The transverse-field Ising model on an 8-site fragment of the triangular lattice, at Γ = 0.5

With Pauli matrices on 8 sites, H = C − Γ Σ Xᵢ and C = Σ J ZᵢZⱼ over 9 bonds:
J = −1 on 1–2, 2–3, 3–4, 3–5, 4–5, 4–6, 5–6, 6–7, 7–8
Bound the lowest energy E₀.

Bounds are rounded outwards (lower ones down, upper ones up), and the values g(b) are rounded down before they are summed. Errors come from the printed bounds.

C is least, −9, in 2 configurations, such as all up. So −9 − 8×0.5 = −13 ≤ E₀ ≤ −9. Give each site half of its bonds' energy, of size at most ½Σ|J|. Xᵢ anticommutes with that, so E₀ ≥ −2×√(0.5² + 0.5²) − 2×√(0.5² + 1²) − 4×√(0.5² + 1.5²) ≥ −9.975.

No off-diagonal element is positive, so E₀ ≥ min Hψ/ψ over configurations, for any ψ > 0 (Barta). Take ψ = r^(C/2) with r = 0.49. If flipping site i raises C by 2bᵢ, then Hψ/ψ = Σ g(bᵢ) with g(b) = −b/2 − 0.5×0.49ᵇ, which is at least −1.559 at b = 3, −1.121 at 2, −0.745 at 1, −0.5 at 0, −0.521 at −1, −1.083 at −2, −2.75 at −3. The worst configuration at each value of C:
C | configurations | down spins of the worst | Hψ/ψ
−9 | 2 | {} | 4g(3) + 2g(2) + 2g(1) ≥ −9.968
−7 | 8 | {1} | 4g(3) + g(2) + g(1) + g(0) + g(−1) ≥ −9.123
−5 | 16 | {2} | 3g(3) + g(2) + 2g(1) + g(−1) + g(−2) ≥ −8.892
−3 | 32 | {3} | g(3) + g(2) + 4g(1) + g(0) + g(−3) ≥ −8.91
−1 | 60 | {1,3} | g(3) + g(2) + 3g(1) + g(−1) + g(−2) + g(−3) ≥ −9.269
1 | 72 | {2,3,4,5,7} | g(3) + 2g(1) + g(0) + 2g(−1) + g(−2) + g(−3) ≥ −8.424
3 | 48 | {3,6} | 2g(1) + 2g(0) + 2g(−1) + 2g(−3) ≥ −9.032
5 | 16 | {1,3,6} | g(1) + g(0) + 3g(−1) + g(−2) + 2g(−3) ≥ −9.391
7 | 2 | {2,4,5,7} | 4g(−1) + 2g(−2) + 2g(−3) ≥ −9.75
So Barta's bound is E₀ ≥ −9.968.

The eigenvector certifies −9.54758 ≤ E₀ ≤ −9.54757. It has mean X ≈ 0.28, and weight ≈ 0.82 on the 2 minima of C. Optimized Barta and Rayleigh bounds, with sizes counted after symmetry, and errors from that upper end relative to the 0.54757 that it gains below −9:
  log ψ ∝ C (1 parameter): −9.957 (75%) and −9.280 (49%)
  a weight per bond (4 parameters): −9.788 (44%) and −9.355 (35%)
  + ZᵢZⱼ at distance 2 (7 parameters): −9.619 (13%) and −9.491 (10%)
  + all ZᵢZⱼ (13 parameters): −9.580 (5.9%) and −9.528 (3.6%)
  + any function of each bᵢ (15 parameters): −9.570 (4.1%) and −9.5394 (1.5%)
Minimizing ⟨H⟩ subject only to ⟨O†O⟩ ≥ 0 needs no enumeration. It gives −9.657 (20%; 43 moments) with O spanned by 1 and single Paulis, −9.657 (20%; 71 moments) with bond ZZ too and −9.5502 (0.48%; 303 moments) with all bond strings.

The two simple lower bounds at other fields, each retuned:
Γ | anticommutation ≥ | r | Barta ≥ | E₀ ≤
0.25 | −9.27 | 0.37 | −9.31 | −9.13
1 | −12.28 | 0.635 | −12.11 | −11.23
3 | −25.83 | 0.8446 | −25.58 | −24.85
10 | −80.58 | 0.9507 | −80.48 | −80.23